Moment hierarchy for the spin-5/2 Heisenberg model on a partly bond-decorated deltoidal trihexagonal lattice, J = (0.5, −1, 0.5)

Spins 5/2 sit on the infinite deltoidal trihexagonal lattice with an extra site on each bond of one kind. Its 2D cell has twelve sites (A, B1 to B3, C1, C2, D1 to D6), and D2(1,−1) is D2 shifted by (1,−1) cells. Each cell's 18 bonds form three symmetry classes:
class 1, J₁ = 0.5: B1–D1, B1–D2, B2–D5, B2–D6, B3–D3, B3–D4 (making three-site paths)
class 2, J₂ = −1: A–D1, A–D2(1,−1), A–D3, A–D4(0,−1), A–D5, A–D6(1,0) (making six-arm stars)
class 3, J₃ = 0.5: B1–C1, B1–C2, B2–C1, B2–C2(0,−1), B3–C1(1,0), B3–C2 (original bonds, making a connected net)
H = Σ J Sᵢ·Sⱼ counts each bond once, with ħ = 1. Bound the ground-state energy per site, e.

Bounds and proved ranges are rounded outwards (lower ends down, upper ends up), and a tiny safety margin can shift even round values. Gaps and percentages come from the printed numbers.

Let c₁, c₂, c₃ be the means of ⟨S·S⟩ over each class. Then e = 0.25 c₁ − 0.5 c₂ + 0.25 c₃. Squares give a first bound. Their four-spin terms cancel by S×S = iS, and an unbonded pair is given its extreme S·S.
Let S be B1's spin, and L₁ the sum over D1, D2 and L₃ the sum over C1, C2. For U = −11S − 2.5 L₁ − 2.5 L₃ + iS×(L₁ + L₃) and V = 27.5 + S·(L₁ + L₃),
  0 ≤ U†·U + V² = 1815 + 126S·L₁ + 126S·L₃ + 15L₁² + 30L₁·L₃ + 15L₃².
On average S·L₁ = 2c₁, S·L₃ = 2c₃, L₁² ≤ 30, L₁·L₃ ≤ 25 and L₃² ≤ 30, so 252c₁ + 252c₃ ≥ −3465.
Multiplying by 9921/10000000 gives e ≥ −3.43763 + R, with the remainder R = −0.00001 c₁ − 0.5 c₂ − 0.00001 c₃ (rounded away from zero). Since c₁ ≤ 25/4, c₂ ≤ 25/4 and c₃ ≤ 25/4, R ≥ −3.12513. So e ≥ −6.5628.

Any state bounds e from above. These repeat a unit along the given cell vectors, perhaps with commuting or disjoint gates on top, so that interval arithmetic can evaluate them on the infinite lattice.
optimized unit | repeated by | e ≤
twelve unentangled spins | (1,0) (0,1) | −6.25 + 10⁻⁶
twelve spins with 18 commuting gates exp(−iθSᶻSᶻ), one a bond, in local axes | (1,0) (0,1) | −6.4339
four 6-site clusters | (1,0) (1,−2) | −6.3325
four 6-site clusters joined by eight 2-site gates | (1,0) (1,−2) | −6.3850

The matrix ⟨P†Q⟩ over any list of operators is positive semidefinite in every state. A ground state averaged over symmetries keeps its energy, so entries can be equated under translations and 12 point operations, and many vanish or coincide by spin symmetries and time reversal. Optimizing over the remaining entries, or moments, is a semidefinite program, whose dual certificate is verified in interval arithmetic. Lists are centred on A, B1, C1 and D1, with 1 included, and reach is the sum of an operator's sites' distances from the centre, in bonds. For example, with A, D1, D3 as sites 0 to 2, the matrix's real part, summed over components, includes
P \ Q | S₀ | S₁ | S₂ | iS₀×S₁ | iS₀×S₂
S₀ | 35/4 | c₂ | c₂ | −c₂ | −c₂
S₁ | c₂ | 35/4 | ⟨S₁·S₂⟩ | c₂ | 0
S₂ | c₂ | ⟨S₁·S₂⟩ | 35/4 | 0 | c₂
iS₀×S₁ | −c₂ | c₂ | 0 | 1225/16 − c₂ − ⟨(S₀·S₁)²⟩ | (35/4)⟨S₁·S₂⟩ − Re⟨(S₀·S₁)(S₀·S₂)⟩
iS₀×S₂ | −c₂ | 0 | c₂ | (35/4)⟨S₁·S₂⟩ − Re⟨(S₀·S₁)(S₀·S₂)⟩ | 1225/16 − c₂ − ⟨(S₀·S₂)²⟩

rung | operators added (how many at each centre) | moments | e ≥ | relative gap to −6.4339 | uncertified c₁, c₂, c₃ | seconds
1 | Sᵢ to reach 1 (7+5+4+3) | 11 | −8.7501 | 36% | −8.75, 8.75, −8.75 | <0.1
2 | Sᵢ to reach 4 (37+41+46+37) | 102 | −8.7501 | 36% | −8.75, 8.75, −8.75 | <0.1
3 | Sᵢ·Sⱼ on bonds to reach 3 (12+10+12+10) | 141 | −8.7501 | 36% | −8.75, 8.75, −8.75 | 0.1
4 | Sᵢ×Sⱼ on bonds to reach 5 (30+32+24+20) | 303 | −6.5135 | 1.2% | −6.93, 6.20, −6.73 | 0.3
5 | rank-2 SᵢSⱼ on bonds to reach 3 (12+10+12+10) | 303 | −6.5135 | 1.2% | −6.93, 6.20, −6.73 | 0.3
6 | products of spins two steps apart to reach 2 (63+36+36+27) | 718 | −6.4758 | 0.65% | −6.81, 6.20, −6.70 | 1
7 | three-spin products to reach 3 (84+48+48+36) | 1392 | −6.4707 | 0.57% | −6.79, 6.19, −6.70 | 3
8 | Sᵢ to reach 7 (121+129+115+107); Sᵢ×Sⱼ on bonds to reach 9 (90+84+78+62); products of spins two steps apart to reach 4 (135+120+108+102) | 4421 | −6.4687 | 0.54% | −6.80, 6.19, −6.69 | 48
Rank 2 is the symmetric traceless part of the tensor product, and pairs two steps apart get all three products. Three-spin products live on connected triples, as Sᵢ(Sⱼ·Sₖ) and Sᵢ·(Sⱼ×Sₖ). The levels of a bond require −c₂ ≥ −6.25, but rungs 1, 2 and 3 have −8.75, −8.75 and −8.75. Rung 4 has −6.20.

Starting from rung 7's −6.4707, each group of operators is either dropped or extended by one shell, and the extensions' gains were used to choose rung 8:
operators | e ≥ if dropped | next reach (how many) | moments | e ≥ if extended
Sᵢ | −6.4837 | 5 (73+67+61+51) | 1756 | −6.4702
Sᵢ·Sⱼ on bonds | −6.4732 | 5 (30+32+24+20) | 1527 | −6.4707
Sᵢ×Sⱼ on bonds | −6.5026 | 7 (42+50+54+44) | 1734 | −6.4697
rank-2 SᵢSⱼ on bonds | −6.4707 | 5 (30+32+24+20) | 1527 | −6.4707
products of spins two steps apart | −6.4739 | 4 (135+120+108+102) | 2284 | −6.4701
three-spin products | −6.4758 | 5 (84+56+84+88) | 2363 | −6.4705
Dropping Sᵢ×Sⱼ on bonds costs most, 0.0319 or 87% of that rung's gap. Of the extensions that were run, that of Sᵢ×Sⱼ on bonds gains most, 0.001 or 2.7% of that rung's gap. Adding products of spins two steps apart gained 0.0377 at first, but only 0.0032 of that is lost by dropping them now.

Rung 8 raises the −6.5628 worked out above to −6.4687, with a separate certificate that isn't printed. So −6.4687 ≤ e ≤ −6.4339, which is 0.1839 to 0.2187 below the unentangled state's −6.25. Quantum Monte Carlo on 768 sites at temperature 1/20 gives an uncertified −6.4652 ± 0.0013. Minimizing and maximizing a mean under rung 7 and e ≤ −6.4339 bounds it too.
symmetry-averaged mean | rung 8, uncertified | best trial state | proved range
c₁ | −6.796 | −6.729 | −7.090 to −6.390
c₂ | 6.192 | 6.196 | 6.082 to 6.245
c₃ | −6.693 | −6.615 | −6.877 to −6.375
S·S on A–B1 (2 steps) | −6.081 | not run | −6.397 to −5.597
S·S on A–C1 (3 steps) | 6.048 | not run | 5.551 to 6.240
S·S on A–D2 (3 steps) | 6.186 | not run | ≥ 5.545
S·S on A–B1(1,0) (4 steps) | −5.925 | not run | not run
S·S on A–A(1,0) (4 steps) | 6.234 | not run | not run

At other values of J₁, rung 7 and a state with commuting gates, its repeating unit and angles chosen afresh for each row, give these bounds, beside the rung's uncertified means:
J₁ | e ≥ | e ≤ | relative gap | c₁ | c₂ | c₃ | S·S on A–B1
−0.1 | −5.1497 | −5.1201 | 0.58% | 5.91 | 6.25 | −6.92 | 5.89
0.1 | −5.1598 | −5.1254 | 0.67% | −6.18 | 6.25 | −6.91 | −5.97
0.3 | −5.8009 | −5.7686 | 0.56% | −6.58 | 6.22 | −6.81 | −6.08
0.7 | −7.1573 | −7.1124 | 0.63% | −6.93 | 6.17 | −6.60 | −6.07
0.9 | −7.8550 | −7.7993 | 0.71% | −7.02 | 6.14 | −6.50 | −6.03
1.3 | −9.2725 | −9.1885 | 0.91% | −7.14 | 6.09 | −6.34 | −5.95